Borromean windows of AABC and its parts, in Yukawa wells

Particles move in the three-dimensional continuum at zero total momentum, with H = Σkᵢpᵢ² + gΣxᵢⱼ v(rᵢⱼ), p = −i∇ and v(r) = −exp(−r)/r. Here k = ħ²/2m is 1/3 for A, 1 for B and 1 for C, and x is 0 for AA, 1 for AB, 0.85 for AC and 0 for BC. Like particles are bosons. For AAB, AAC, ABC and AABC, numbered as written, bound the critical g above which H has negative spectrum. Which can be bound while none of their parts is?

Bounds are rounded outwards (lower ones down, upper ones up), which can only narrow a proved window. The table's ratios come from the printed bounds, and are also rounded outwards.

Counting nodes at zero energy shows that p² + gv first binds at g₀ ∈ [1.6798, 1.6799]. So a pair binds at g₀(kᵢ + kⱼ)/x, which is in [2.239, 2.240] for AB and [2.634, 2.636] for AC.
If the kinetic energy T is at least Σaᵢⱼpᵢⱼ², with each pᵢⱼ conjugate to rᵢⱼ, then H ≥ 0 for g ≤ g₀ min(a/x). The naive shares (kᵢ + kⱼ)/(number of bodies − 1) drop each pair's overall motion, and Hall and Post's (kᵢ + kⱼ)(mᵢ + mⱼ)/Σm do not. Better still, take a simplex with squared edges Dᵢⱼ, put (Dⱼₗ − Dᵢₗ)/2Dᵢⱼ of each spectator's pₗ into pᵢⱼ, match T whenever pᵢ = −pⱼ and the rest vanish, and tune D until a is nearly proportional to x or, where that would collapse the simplex, until one D is 30 times another. Shares and their equations are exact rationals, used unrounded, and decimals of a/x are rounded down. In the other direction, a trial state has negative energy above g = ⟨T⟩/⟨−Σxv⟩.

AAB. For AB, the naive a/x = 2/3 gives 1.119, and Hall and Post's 16/21 gives 1.279. Edges D₁₂ = 23 and D₁₃ = 21 give p₁₂ = (p₁ − p₂)/2 and p₁₃ = (p₁ − p₃)/2 − (1/21)p₂. Matching needs
a₁₂ + 0.5998 a₁₃ ≈ 0.6667
(1/4) a₁₂ + 1.2046 a₁₃ ≈ 1.333
so T ≈ 0.003225 p₁₂² + 1.106 (p₁₃² + p₂₃²). Now a/x ≥ 1.106, and nothing binds up to 1.857. A Gaussian with ⟨r²⟩ ≈ (4.44, 4.05) has ⟨T⟩ ≤ 1.232 and ⟨Σxv⟩ ≤ −0.4102, so its energy is negative from g = 3.004.

AAC. For AC, the naive a/x = 0.7843 gives 1.317, and Hall and Post's 0.8963 gives 1.505. Edges D₁₂ = 23 and D₁₃ = 21 give p₁₂ = (p₁ − p₂)/2 and p₁₃ = (p₁ − p₃)/2 − (1/21)p₂. Matching needs
a₁₂ + 0.5998 a₁₃ ≈ 0.6667
(1/4) a₁₂ + 1.2046 a₁₃ ≈ 1.333
so T ≈ 0.003225 p₁₂² + 1.106 (p₁₃² + p₂₃²). Now a/x ≥ 1.301, and nothing binds up to 2.185. A Gaussian with ⟨r²⟩ ≈ (4.44, 4.05) has ⟨T⟩ ≤ 1.232 and ⟨Σxv⟩ ≤ −0.3486, so its energy is negative from g = 3.535.

ABC. For AB and AC, the naive a/x = (2/3, 0.7843) gives 1.119, and Hall and Post's (16/15, 1.254) gives 1.791. Edges D₁₂ = 33, D₁₃ = 973 and D₂₃ = 990 give p₁₂ = (p₁ − p₂)/2 + (17/66)p₃, p₁₃ = (p₁ − p₃)/2 + (957/1946)p₂ and p₂₃ = (p₂ − p₃)/2 + (47/99)p₁. Matching needs
a₁₂ + (6.8×10⁻⁵) a₁₃ + 0.00064 a₂₃ ≈ 1.333
0.0588 a₁₂ + a₁₃ + 0.9501 a₂₃ ≈ 1.333
0.5739 a₁₂ + 0.9836 a₁₃ + a₂₃ ≈ 2
so T ≈ 1.333 p₁₂² + 1.249 p₁₃² + 0.006045 p₂₃². Now a/x ≥ (1.333, 1.469), and nothing binds up to 2.239.

AABC. For AB and AC, the naive a/x = (4/9, 0.5228) gives 0.746, and Hall and Post's (2/3, 0.7843) gives 1.119. Edges D₁₂ = 58, D₁₃ = 61, D₁₄ = 83 and D₃₄ = 107 give p₁₂ = (p₁ − p₂)/2, p₁₃ = (p₁ − p₃)/2 + (3/122)p₂ + (12/61)p₄, p₁₄ = (p₁ − p₄)/2 + (25/166)p₂ + (23/83)p₃ and p₃₄ = (p₃ − p₄)/2 + (11/107)(p₁ + p₂). Matching needs
a₁₂ + 0.4520 a₁₃ + 0.2442 a₁₄ ≈ 0.6667
(1/4) a₁₂ + 1.2752 a₁₃ + 0.0657 a₁₄ + 0.1578 a₃₄ ≈ 1.333
(1/4) a₁₂ + 0.1216 a₁₃ + 1.4233 a₁₄ + 0.3634 a₃₄ ≈ 1.333
0.9708 a₁₃ + 1.2078 a₁₄ + a₃₄ ≈ 2
so T ≈ 0.007318 p₁₂² + 1.000 (p₁₃² + p₂₃²) + 0.8492 (p₁₄² + p₂₄²) + 0.003562 p₃₄². Now a/x ≥ (0.9999, 0.9990), and nothing binds up to 1.678. A Gaussian with ⟨r²⟩ ≈ (3.43, 3.68, 4.65, 6.15) has ⟨T⟩ ≤ 2.051 and ⟨Σxv⟩ ≤ −0.7535, so its energy is negative from g = 2.722.

Sums of correlated Gaussians (their number and time in brackets) give upper bounds. A cluster also has negative spectrum once any part of it does, which gives the better upper bound 2.240 for ABC (from AB). The last column is the critical g relative to the g at which one of the cluster's pairs first binds, so it is at most 1.
cluster | critical g ≥ | ≤, small basis | ≤, large basis | ratio
AAB | 1.857 | 2.147 (8, 0.09 s) | 2.125 (32, 0.9 s) | [0.829, 0.950]
AAC | 2.185 | 2.526 (8, 0.09 s) | 2.500 (32, 0.8 s) | [0.828, 0.950]
ABC | 2.239 | 2.273 (8, 0.06 s) | 2.250 (32, 0.7 s) | [0.999, 1.000]
AABC | 1.678 | 2.100 (10, 0.1 s) | 2.061 (48, 2.8 s) | [0.749, 0.921]
AAB is bound with no bound part for 2.125 < g ≤ 2.239. AAC is bound with no bound part for 2.500 < g ≤ 2.634. For ABC no window below the pair's 2.239 is proved. AABC has negative spectrum before any pair does, but AAB is only excluded up to 1.857, so which of them binds first is undecided.